Replacing the long-range repulsion in a 12-dot piece of the triangular lattice by a short-range lower bound

The dots, with one orbital each, lie on a triangular grid:

   1       2
 3   4   5   6   7
       8       9
        10  11  12

The 17 nearest-neighbour bonds are 3–4–5–6–7, 10–11–12, 1–3, 1–4, 2–5, 2–6, 4–8, 5–8, 6–9, 7–9, 8–10, 9–11 and 9–12. The Hamiltonian is H = −t Σ hᵢⱼ + U Σ nᵢ↑nᵢ↓ + Σ Vᵢⱼnᵢnⱼ, where hᵢⱼ = Σσ (c†ᵢσ cⱼσ + h.c.) hops along a bond. Here t = 1 and U = 4, so energies are in units of t. The last sum has each pair of dots once. At r spacings apart, Vᵢⱼ is 2/r rounded to 0.01.

E₀ is the lowest energy of this finite extended Hubbard model with three electrons. How much of the repulsion can a short-range model keep, while staying below it as an operator?

Bounds are rounded outwards (lower ones down, upper ones up), and the uniform repulsion W is rounded down. Errors come from the printed numbers.

Up to one-body terms the repulsion is ½Σᵢⱼ Vᵢⱼnᵢnⱼ, with Vᵢᵢ = U. Some of its rows are:
dot 1: 4.00, 1.00, 2.00, 2.00, 1.15, 0.76, 0.55, 1.00, 0.58, 0.67, 0.55, 0.46
dot 2: 1.00, 4.00, 0.76, 1.15, 2.00, 2.00, 1.15, 1.00, 1.00, 0.76, 0.76, 0.67
dot 3: 2.00, 0.76, 4.00, 2.00, 1.00, 0.67, 0.50, 1.15, 0.55, 0.76, 0.58, 0.46
dot 4: 2.00, 1.15, 2.00, 4.00, 2.00, 1.00, 0.67, 2.00, 0.76, 1.00, 0.76, 0.58
dot 5: 1.15, 2.00, 1.00, 2.00, 4.00, 2.00, 1.00, 2.00, 1.15, 1.15, 1.00, 0.76
dot 6: 0.76, 2.00, 0.67, 1.00, 2.00, 4.00, 2.00, 1.15, 2.00, 1.00, 1.15, 1.00

Put xᵢ = nᵢ − ρᵢ, with ρ = (0.27, 0.15, 0.29, 0.37, 0.26, 0.31, 0.19, 0.17, 0.38, 0.09, 0.28, 0.24) rounded from the density of H's numerical ground state, so that Σxᵢ = 0; all eigenvalues below are on such neutral vectors. If V − W is positive semidefinite on them, dropping ½x·(V − W)x can only lower the energy. This is Onsager's argument, and it leaves the repulsion W and a one-body potential. The simpler model's ground state, tried in the full H, also gives an upper bound. A uniform on-site W can be as large as V's least eigenvalue, 1.296, whose charge pattern is (0.05, −0.005, −0.05, 0.002, −0.41, 0.41, −0.003, 0.41, −0.40, −0.40, 0.40, 0.002). With W = 1.29, the dropped term's mean in H's numerical ground state is spread over V's eigenvectors as follows.

eigenvalue v | ⟨x²⟩ along it | ½(v − 1.29)⟨x²⟩
1.296 | 0.2477 | 0.001
1.360 | 0.2789 | 0.010
1.519 | 0.2627 | 0.030
1.659 | 0.2683 | 0.050
1.955 | 0.2388 | 0.079
1.981 | 0.2730 | 0.094
2.572 | 0.2033 | 0.130
2.850 | 0.1858 | 0.145
4.170 | 0.1461 | 0.210
4.978 | 0.1330 | 0.245
6.911 | 0.0723 | 0.203

A small semidefinite program then chooses, for each of three ranges, a W that is positive semidefinite on neutral vectors and makes that mean nearly least, and V − W ⪰ 0 is checked exactly after rounding. The longest-ranged W is not shown. The table has each entry where some W isn't 0.

dot or pair | V | W on-site | W up to one bond
1 | 4.00 | 1.82 | 3.09
2 | 4.00 | 1.91 | 2.39
3 | 4.00 | 1.93 | 3.18
4 | 4.00 | 1.27 | 2.55
5 | 4.00 | 1.23 | 2.29
6 | 4.00 | 1.15 | 2.69
7 | 4.00 | 1.95 | 2.60
8 | 4.00 | 1.56 | 2.23
9 | 4.00 | 1.30 | 2.55
10 | 4.00 | 0.56 | 2.72
11 | 4.00 | 1.44 | 2.67
12 | 4.00 | 1.94 | 2.54
1–3 | 2.00 | 0 | 1.26
1–4 | 2.00 | 0 | 0.91
2–5 | 2.00 | 0 | 0.49
2–6 | 2.00 | 0 | 0.81
3–4 | 2.00 | 0 | 0.95
4–5 | 2.00 | 0 | 0.59
4–8 | 2.00 | 0 | 0.60
5–6 | 2.00 | 0 | 0.70
5–8 | 2.00 | 0 | 0.61
6–7 | 2.00 | 0 | 0.87
6–9 | 2.00 | 0 | 0.76
7–9 | 2.00 | 0 | 0.80
8–10 | 2.00 | 0 | 0.78
9–11 | 2.00 | 0 | 0.72
9–12 | 2.00 | 0 | 0.73
10–11 | 2.00 | 0 | 0.92
11–12 | 2.00 | 0 | 0.81

Each interacting model's energy is certified by Cholesky factorization in every spin sector, in about 0.05 s. The best determinant found gives −4.893, which is 0.168 above the last row's upper bound. Errors are measured from that bound, as shares of this correlation energy.

W | largest eigenvalue of V − W | dropped term's mean in H's state | Σ⟨nᵢ↑nᵢ↓⟩ in the simpler model | E₀ ≥ | E₀ ≤ | lower bound's error
none (Hartree) | 6.91 | 2.688 | 0.17 | −7.986 | −4.721 | 1741%
uniform on-site | 5.62 | 1.197 | 0.12 | −6.380 | −4.906 | 785%
on-site | 5.32 | 0.944 | 0.11 | −6.144 | −4.870 | 645%
up to one bond | 2.27 | 0.286 | 0.08 | −5.358 | −5.049 | 177%
up to two bonds | 0.83 | 0.108 | 0.07 | −5.172 | −5.059 | 66%
all of V | 0.00 | 0.000 | 0.07 | −5.062 | −5.061 | –

Cutting V off in the fluctuations x, while keeping the one-body potential, isn't safe. Taking U alone or U and the bonds' Vᵢⱼ as W leaves least eigenvalues of −2.70 and −2.99 in V − W, and gives energies of about −3.191 and −4.761, both above E₀.